Bounds on the charge dispersion of a superconducting island with Josephson energy −30 cos φ + 1.2 cos 2φ + 0.6 cos 4φ

A superconducting island has H = 4(n − g)² + V in units of its charging energy e²/2C, with V = −30 cos φ + 1.2 cos 2φ + 0.6 cos 4φ. The phase φ has period 2π, and n = −i d/dφ counts Cooper pairs, with no cut-off. The offset charge is g. V has a local minimum of −28.2 at φ = 0; a local maximum of 31.8 at φ = π. Bound the charge dispersion, Δ, which is the ground energy at g = ½ minus that at g = 0.

Bounds, including derived ones, are rounded outwards (lower ones down, upper ones up). Percentages and the relative width of Δ's interval come from the printed numbers.

Gauging g away makes ψ periodic at g = 0 and antiperiodic at g = ½. Let E₀ be the lowest periodic level, and E₊ and E₋ the lowest even and odd antiperiodic ones, so that Δ = min(E₊, E₋) − E₀. In z = cos φ, V = 4.8z⁴ − 2.4z² − 30z − 0.6. Each of these states has the sign of a known function G, so μₜ = ∫zᵗ Gψ dφ are moments of a positive measure (Handy and Bessis). Write (H − E)Gh = GR, with primes for d/dz. Then ∫GRψ = 0 for h = zᵗ is their recursion, and their Hankel minors are nonnegative.
For E₀, with G = 1 and μ₀ = 1:
  R = (4z² − 4)h″ + 4zh′ + (4.8z⁴ − 2.4z² − 30z − 0.6 − E)h
  4.8μₜ₊₄ − 2.4μₜ₊₂ − 30μₜ₊₁ + [0.2(20t² − 3) − E]μₜ − 4t(t − 1)μₜ₋₂ = 0
  μ₄ = (3 + 5E + 150μ₁ + 12μ₂)/24
  μ₅ = (−17μ₁ + 5Eμ₁ + 150μ₂ + 12μ₃)/24
  μ₆ = (83 + 5E + 150μ₁ − 142μ₂ + 10Eμ₂ + 300μ₃)/48
  μ₂μ₄ − μ₃² = (3μ₂ + 5Eμ₂ + 150μ₁μ₂ + 12μ₂² − 24μ₃²)/24 ≥ 0
For E₊, with G = cos(φ/2) and μ₀ = 1:
  R = (4z² − 4)h″ + (8z − 4)h′ + (4.8z⁴ − 2.4z² − 30z + 0.4 − E)h
  4.8μₜ₊₄ − 2.4μₜ₊₂ − 30μₜ₊₁ + [0.4(10t² + 10t + 1) − E]μₜ − 4tμₜ₋₁ − 4t(t − 1)μₜ₋₂ = 0
  μ₄ = (−2 + 5E + 150μ₁ + 12μ₂)/24
  μ₅ = (20 − 42μ₁ + 5Eμ₁ + 150μ₂ + 12μ₃)/24
  μ₆ = (78 + 5E + 230μ₁ − 232μ₂ + 10Eμ₂ + 300μ₃)/48
  μ₂μ₄ − μ₃² = (−2μ₂ + 5Eμ₂ + 150μ₁μ₂ + 12μ₂² − 24μ₃²)/24 ≥ 0
For E₋, with G = sin(φ/2) and μ₀ = 1:
  R = (4z² − 4)h″ + (8z + 4)h′ + (4.8z⁴ − 2.4z² − 30z + 0.4 − E)h
  4.8μₜ₊₄ − 2.4μₜ₊₂ − 30μₜ₊₁ + [0.4(10t² + 10t + 1) − E]μₜ + 4tμₜ₋₁ − 4t(t − 1)μₜ₋₂ = 0
  μ₄ = (−2 + 5E + 150μ₁ + 12μ₂)/24
  μ₅ = (−20 − 42μ₁ + 5Eμ₁ + 150μ₂ + 12μ₃)/24
  μ₆ = (78 + 5E + 70μ₁ − 232μ₂ + 10Eμ₂ + 300μ₃)/48
  μ₂μ₄ − μ₃² = (−2μ₂ + 5Eμ₂ + 150μ₁μ₂ + 12μ₂² − 24μ₃²)/24 ≥ 0

An h with R > 0 contradicts this, and so excludes E. For G = 1 and E = −21.6,
  h = −z⁴ − 2000z³ − 3000z² − 3160z − 1034
  h′ = −4z³ − 6000z² − 6000z − 3160
  h″ = −12z² − 12000z − 6000
  R = −4.8z⁸ − 9600z⁷ − 14397.6z⁶ − 10338z⁵ + 62151.8z⁴ − 16416z³ − 13670.4z² + 20z + 2286
R is positive for −1 < z < 1. Here h changes sign at z ≈ −0.472. Kept only where h < 0, so that hR < 0, the test function is a trial state of energy below E, so E₀ < −21.6.
For G = cos(φ/2) and E = −22.2,
  h = z² + 0.4z + 0.5
  h′ = 2z + 0.4
  h″ = 2
  R = 4.8z⁶ + 1.92z⁵ − 30.96z³ + 33.4z² − 10.76z + 1.7
R is positive for −1 < z < 1, with minimum 0.079 at z ≈ 0.973. As h > 0 too, the local energy E + R/h exceeds E, and E₊ > −22.2 (Barta).
The table has the best bounds found as more moments are used, each with an exactly checked h. Diagonalization guides the search for E.

moments up to | E₀ | E₊ | E₋ | Δ | seconds
z⁴ | [−28.3, 32.1] | [−27.3, 33.2] | [−27.3, 32.9] | ≤ 61.2 | 0.08
z⁶ | [−22.6, −18.9] | [−22.07, −20.6] | [−12.2, −1.9] | ≤ 2 | 0.09
z⁸ | [−21.94, −21.63] | [−21.90, −21.68] | [−8.60, −8.08] | ≤ 0.26 | 0.1
z¹⁰ | [−21.786, −21.767] | [−21.7795, −21.7735] | [−8.453, −8.390] | ≤ 0.0125 | 0.1
z¹² | [−21.77626, −21.77569] | [−21.77611, −21.77574] | [−8.42556, −8.42484] | ≤ 0.00052 | 0.1
z¹⁶ | [−21.77598348, −21.77598306] | [−21.77593842, −21.77593815] | [−8.42513012, −8.42512973] | [0.00004464, 0.00004533] | 0.2
z²⁰ | [−21.7759832688, −21.7759832684] | [−21.7759382792, −21.7759382785] | [−8.4251299537, −8.4251299533] | [0.0000449892, 0.0000449903] | 0.2

The last interval for Δ has a width of 2.4×10⁻⁵ times its midpoint. At g = ½ the ground state is even about φ = 0 in this gauge, and the first excitation energy lies in [13.3508083248, 13.3508083259].

The same method gives Δ as the capacitance is scaled, with V and the unit of energy kept. The factors 2 and 3 were not tried, as diagonalization gives too small a Δ there. The semiclassical estimate is 2ω exp(−S)/√(eπ), where ω is a well's harmonic quantum and S the action under the barrier at ω/2 above the minimum.

factor | Δ | ω | S | estimate | against the nearer bound
0.5 | [0.00427121, 0.00427152] | 15.80 | 8.343 | 0.00257 | 40% below
1 | [0.0000449892, 0.0000449903] | 11.17 | 12.520 | 2.79×10⁻⁵ | 38% below